Do the singlet and triplet cross? 8 electrons in 6 orbitals of the molecule COC(=O)OF with its C3–O4 bond stretched to 2.00 Å, and a second shape

The molecule C₂H₃FO₃ (SMILES COC(=O)OF, with its heavy atoms numbered from the left), with its C3–O4 bond stretched from 1.19 to 2.00 Å. Its heavy atoms lie in the xy plane. We keep 8 electrons in 6 localized RHF/6-31G orbitals, and freeze the other 40. Filled in the mean field: 1 = s(O4), 2 = p(O4), 3 = pz(O4), 4 = σ(C3–O4). Empty: 5 = σ*(C3–O4), 6 = pz(C3).
H = Σ h_pq E_pq + ½ Σ (pq|rs) (E_pq E_rs − δ_qr E_ps), where E_pq = a†_p↑ a_q↑ + a†_p↓ a_q↓. It is defined by these rounded integrals, in millihartree, with h_pq = h_qp and (pq|rs) = (qp|rs) = (rs|pq). Any others are small, and are set to zero.
h11 = −5387, h22 = −4693, h33 = −4681, h44 = −3423, h55 = −4490, h66 = −2279, h12 = −2, h14 = −181, h15 = 128, h24 = −1, h25 = 1, h36 = 259, h45 = 672
(11|11) = 797, (11|22) = 756, (11|33) = 752, (11|44) = 373, (11|55) = 712, (11|66) = 245, (22|22) = 774, (22|33) = 695, (22|44) = 366, (22|55) = 662, (22|66) = 244, (33|33) = 768, (33|44) = 367, (33|55) = 660, (33|66) = 249, (44|44) = 627, (44|55) = 445, (44|66) = 497, (55|55) = 712, (55|66) = 310, (66|66) = 555
(12|12) = 153, (13|13) = 152, (14|14) = 20, (15|15) = 135, (16|16) = 3, (23|23) = 38, (24|24) = 8, (25|25) = 35, (34|34) = 9, (35|35) = 35, (36|36) = 11, (45|45) = 106, (46|46) = 65, (56|56) = 13
(11|14) = 5, (11|15) = 12, (11|36) = −63, (11|45) = −153, (22|14) = 12, (22|15) = −10, (22|36) = −55, (22|45) = −135, (33|14) = 12, (33|15) = −10, (33|36) = −64, (33|45) = −134, (44|14) = 14, (44|15) = −62, (44|36) = 14, (44|45) = 93, (55|14) = 14, (55|15) = −25, (55|36) = −44, (55|45) = −114, (66|15) = −38, (66|36) = 28, (66|45) = 106
(12|24) = 8, (12|25) = −9, (13|16) = −20, (13|34) = 8, (13|35) = −8, (13|46) = 9, (14|15) = −50, (14|45) = −8, (15|36) = −5, (15|45) = −8, (16|46) = −5, (23|26) = −5, (24|25) = −14, (34|35) = −14, (34|46) = 11, (34|56) = 6, (35|56) = −4, (36|45) = 27, (46|56) = 27

H′ is for the same electrons at another shape. The molecule C₂H₃FO₃ (SMILES COC(=O)OF, with its heavy atoms numbered from the left), with its C3–O4 bond stretched from 1.19 to 2.40 Å. Its heavy atoms lie in the xy plane. We keep 8 electrons in 6 localized RHF/6-31G orbitals, and freeze the other 40. Filled in the mean field: 1 = s(O4), 2 = p(O4), 3 = pz(O4), 4 = sp(C3). Empty: 5 = p′(O4), 6 = pz(C3).
H′ has the same form, plus the constant −607 for the change in the energy of the nuclei and frozen electrons:
h11 = −5310, h22 = −4637, h33 = −4638, h44 = −2895, h55 = −4575, h66 = −2051, h14 = −72, h15 = −98, h24 = −1, h36 = 105, h45 = −448
(11|11) = 796, (11|22) = 765, (11|33) = 765, (11|44) = 287, (11|55) = 747, (11|66) = 206, (22|22) = 792, (22|33) = 713, (22|44) = 281, (22|55) = 698, (22|66) = 204, (33|33) = 793, (33|44) = 281, (33|55) = 698, (33|66) = 205, (44|44) = 645, (44|55) = 327, (44|66) = 513, (55|55) = 760, (55|66) = 237, (66|66) = 560
(12|12) = 156, (13|13) = 156, (14|14) = 7, (15|15) = 149, (23|23) = 39, (25|25) = 38, (35|35) = 38, (45|45) = 48, (46|46) = 72, (56|56) = 5
(11|15) = −3, (11|36) = −26, (11|45) = 103, (22|14) = 3, (22|15) = 5, (22|36) = −24, (22|45) = 94, (33|14) = 3, (33|15) = 5, (33|36) = −27, (33|45) = 94, (44|15) = 46, (44|36) = 8, (44|45) = −88, (55|14) = 4, (55|15) = 11, (55|36) = −22, (55|45) = 95, (66|14) = −3, (66|15) = 29, (66|36) = 11, (66|45) = −80
(12|25) = 4, (13|16) = −8, (13|35) = 4, (13|46) = 6, (14|15) = 31, (14|45) = 3, (15|45) = −4, (16|46) = −3, (24|25) = 8, (34|35) = 8, (34|46) = 5, (36|45) = −7, (46|56) = −18

Do the lowest singlet and triplet levels change places between the two shapes? Prove the answer. Only the symmetries named below are compared. The answer is for these Hamiltonians, not the real molecule. The exact low levels and their states were computed first, by diagonalization. No proof relies on them, but they were used to pose the problem, and help to choose the symmetry, where to start and which bounds to try or keep. A ket such as |2u22d0⟩ is the normalized, spin-adapted configuration with those occupations n1, n2, …, where u and d are single electrons that raise and lower the running spin by ½ (Condon–Shortley phases, creators in orbital order). Numbers are shown rounded, so 0.00 need not be exactly zero, and bounds are rounded outwards. Any number whose inputs aren't all shown comes from unrounded values, and a list of the lowest or largest may stop within a tie.

Setting up
¹E₁ ≤ ¹E₂ ≤ … are the levels of H on the 105 singlet configurations of 8 electrons.
Measure energies from ⟨222200|H|222200⟩ = −20926. The mean field of |222200⟩, F_pq = h_pq + Σ_r n_r [(pq|rr) − ½(pr|rq)], has F11 = −1153, F22 = −484, F33 = −484, F44 = −621, F55 = 157, F66 = 112 and F14 = −130, with the rest at most 2 in size.
The lowest diagonal energies:
  |222200⟩ at 0
  ⟨2u22d0|H|2u22d0⟩ = F55 − F22 − (22|55) + 2(25|25) = 157 + 484 − 662 + 2·35 = 49 (p(O4) → σ*)
  |22u2d0⟩ at 51, |2ud220⟩ at 153
Every term of H conserves the parity of n3 + n6. ³E₁ ≤ ³E₂ ≤ … are the levels of H on the 49 triplet configurations of 8 electrons with n3 + n6 even.
The lowest diagonal energies:
  ⟨2u22u0|H|2u22u0⟩ = F55 − F22 − (22|55) = 157 + 484 − 662 = −21
  |22uuud⟩ at 297, |22uduu⟩ at 304.5, |222uu0⟩ at 333, |22u20u⟩ at 347
¹E′₁ ≤ ¹E′₂ ≤ … are the levels of H′ on the 105 singlet configurations of 8 electrons. In the working for a level of H′, every H and integral refers to H′. The mean field of |222200⟩ in H′ has F11 = −1199, F22 = −522, F33 = −522, F44 = −559, F55 = 92, F66 = 133 and F14 = −60, with the rest at most 3 in size.
The lowest diagonal energies:
  ⟨22u2d0|H′|22u2d0⟩ = 37 + F55 − F33 − (33|55) + 2(35|35) = 37 + 92 + 522 − 698 + 2·38 = 29 (pz(O4) → p′(O4))
  |2u22d0⟩ at 29, |222200⟩ at 37, |2ud220⟩ at 61, |202220⟩ at 101
Every term of H′ conserves the parity of n3 + n6. ³E′₁ ≤ ³E′₂ ≤ … are the levels of H′ on the 49 triplet configurations of 8 electrons with n3 + n6 even.
The lowest diagonal energies:
  ⟨2u22u0|H′|2u22u0⟩ = 37 + F55 − F22 − (22|55) = 37 + 92 + 522 − 698 = −47 (p(O4) → p′(O4))
  |22uduu⟩ at 192, |22uuud⟩ at 216, |2uud2u⟩ at 226

Second-order estimates
A configuration with coupling r that lies Δ higher should lower a state by the gain √(Δ²/4 + r²) − Δ/2 ≈ r²/Δ. Summed gains steer the work but prove nothing:
  ¹E₁ from |222200⟩: 0 − 12 for |022220⟩ (r = 135, Δ = 1551) − 8.4 for |222020⟩ (r = 106, Δ = 1327) − 25 for the rest = −45
  ³E₁ from |2u22u0⟩: −21 − 4.95 for |2u20u2⟩ (r = 65, Δ = 849) − 2.0 for |2uuu2d⟩ (r = 31, Δ = 481) − 3.6 for the rest = −32
  ¹E′₁ from |222200⟩: 37 − 17.7 for |202220⟩ (r = 38, Δ = 64) − 17.5 for |220220⟩ (r = 38, Δ = 65) − 25 for the rest = −23
  ³E′₁ from |2u22u0⟩: −47 − 7.3 for |2u20u2⟩ (r = 72, Δ = 698) − 0.36 for |2u2u02⟩ (r = 18, Δ = 910) − 0.64 for the rest = −55

So try to prove ³E₁ − ¹E₁ > 0, which takes a lower bound on ³E₁ and an upper bound on ¹E₁.

A trial state for ¹E₁
Let ψ be the normalized lowest state in a trial space of selected configurations, with the mean μ (an upper bound), the residual r = (H − μ)ψ and the variance σ² = |r|². Select |222200⟩. Then μ = 0.0 and σ² = 39500. Each addition cancels its share of σ², but brings new residuals.
Candidates to add:
  |222020⟩ (σ² → σ*²): r = 106, Δ = 1327, gain 8.4, share 28%
  |222002⟩ (σ² → pz(C3)²): r = 65, Δ = 790, gain 5.3, share 11%
  |22uudd⟩: r = 47, Δ = 503.5, gain 4.3, share 6%
  |22udud⟩: r = −27, Δ = 330.5, gain 2.2, share 2%
  |220220⟩: r = 35, Δ = 192, gain 6.2, share 3%
  |202220⟩: r = 35, Δ = 190, gain 6.2, share 3%
  |022220⟩ (s(O4)² → σ*²): r = 135, Δ = 1551, gain 12, share 46%
This step's goal is to bring the upper bound on ¹E₁ below −40.2. Steps of up to six configurations were tried, but the best of each size falls short of that, so settle for a smaller one. Add all but |22udud⟩ and |220220⟩, the best five of these for μ. Then μ = −30.29 and σ² = 3950. Choosing by gain gives μ = −28.6, σ² = 5060.
Candidates to add:
  |22u20d⟩: r = −0.07986·242.5 + 0.983·1.41 + 0.077·15.6 = −16.78, Δ = 399, gain 0.70, share 7%
  |22udud⟩: r = −0.983·27 + 0.080·15 + 0.072·15 − 0.077·12 = −25.2, Δ = 361, gain 1.8, share 16%
  |220220⟩: r = 0.983·35 − 0.073·152 − 0.10·38 − 0.072·9 = 19, Δ = 222, gain 1.6, share 9%
  |u22d20⟩: r = 0.983·11 + 0.072·153 + 0.073·140 + 0.10·11 + … = 32.97, Δ = 1150, gain 0.94, share 28%
This step's goal is to bring the upper bound on ¹E₁ below −34.9. Steps of one configuration were tried first, but the best falls short of that. Add |22u20d⟩ and |22udud⟩, the best two of these for μ. Then μ = −36.5 and σ² = 5690. Choosing by gain gives μ = −33.9, σ² = 3840. Choosing by share gives μ = −33.0, σ² = 3250.
The largest |r| are 31 on |u22d20⟩, 30 on |222ud0⟩ and 28 on |u2u2dd⟩. Totals above each cut:
  above 30: one configuration, gain 0.81, share 16%
  above 20: seven configurations, gain 4.7, share 83%
  above 10: 10 configurations, gain 6.5, share 96%
This step's goal is to bring the upper bound on ¹E₁ below −40. Of the cuts on |r| that were tried (30 and 20), take the highest that meets the goal. Add all above 20, which takes the trial space from eight to 15 configurations. Then μ = −42.3 and σ² = 1350.

A lower bound on ³E₁
The bootstrap bounds an operator from below by writing it, at fixed electron number and spin, as a constant plus spin-summed squares |O|² = O†O of combinations of aa, a†a† or a†a (the P, Q and G conditions). Its certificates are checked exactly but not printed. The bootstrap of H itself gives ³E₁ ≥ −41.7. Below, P†_pq creates a normalized singlet pair. In |2u22u0⟩ the squares add up to 20.7, with 9 from densities, 2 from spin densities, 4 from hole pairs and the rest from electron pairs. That includes 3.7 from 110|n6 + E_45 + 0.9(n4 − 2) + 0.5E_36 + 0.14E_54 + …|² and 3.3 from 145|P†_44 + 0.5P†_55 + 0.2P†_45 + 0.2P†_66 + …|².

Hence ³E₁ − ¹E₁ ≥ −41.7 + 42.3 = 0.6, which is above 0. At the first shape the singlet is lower.

So try to prove ³E′₁ − ¹E′₁ < 0, which takes an upper bound on ³E′₁ and a lower bound on ¹E′₁.

A trial state for ³E′₁
Select |2u22u0⟩. Then μ = −47.0 and σ² = 5790.

A lower bound on ¹E′₁
The bootstrap of H′ itself gives ¹E′₁ ≥ −6.6. In |222200⟩ the squares add up to 43.6, with 3 from densities, 4 from spin densities, 32 from hole pairs and the rest from electron pairs. That includes 28 from 638|P†_11 + 0.3P†_44 + 0.3P†_22 + 0.2P†_33 + 0.2P†_55 + …|² and 3.4 from 199|P†_44 − 0.8P†_11 − 0.3P†_22 − 0.2P†_45 + 0.13P†_66 + …|².

Hence ³E′₁ − ¹E′₁ ≤ −47 + 6.6 = −40.4, which is below 0. At the second shape the triplet is lower. So they change places.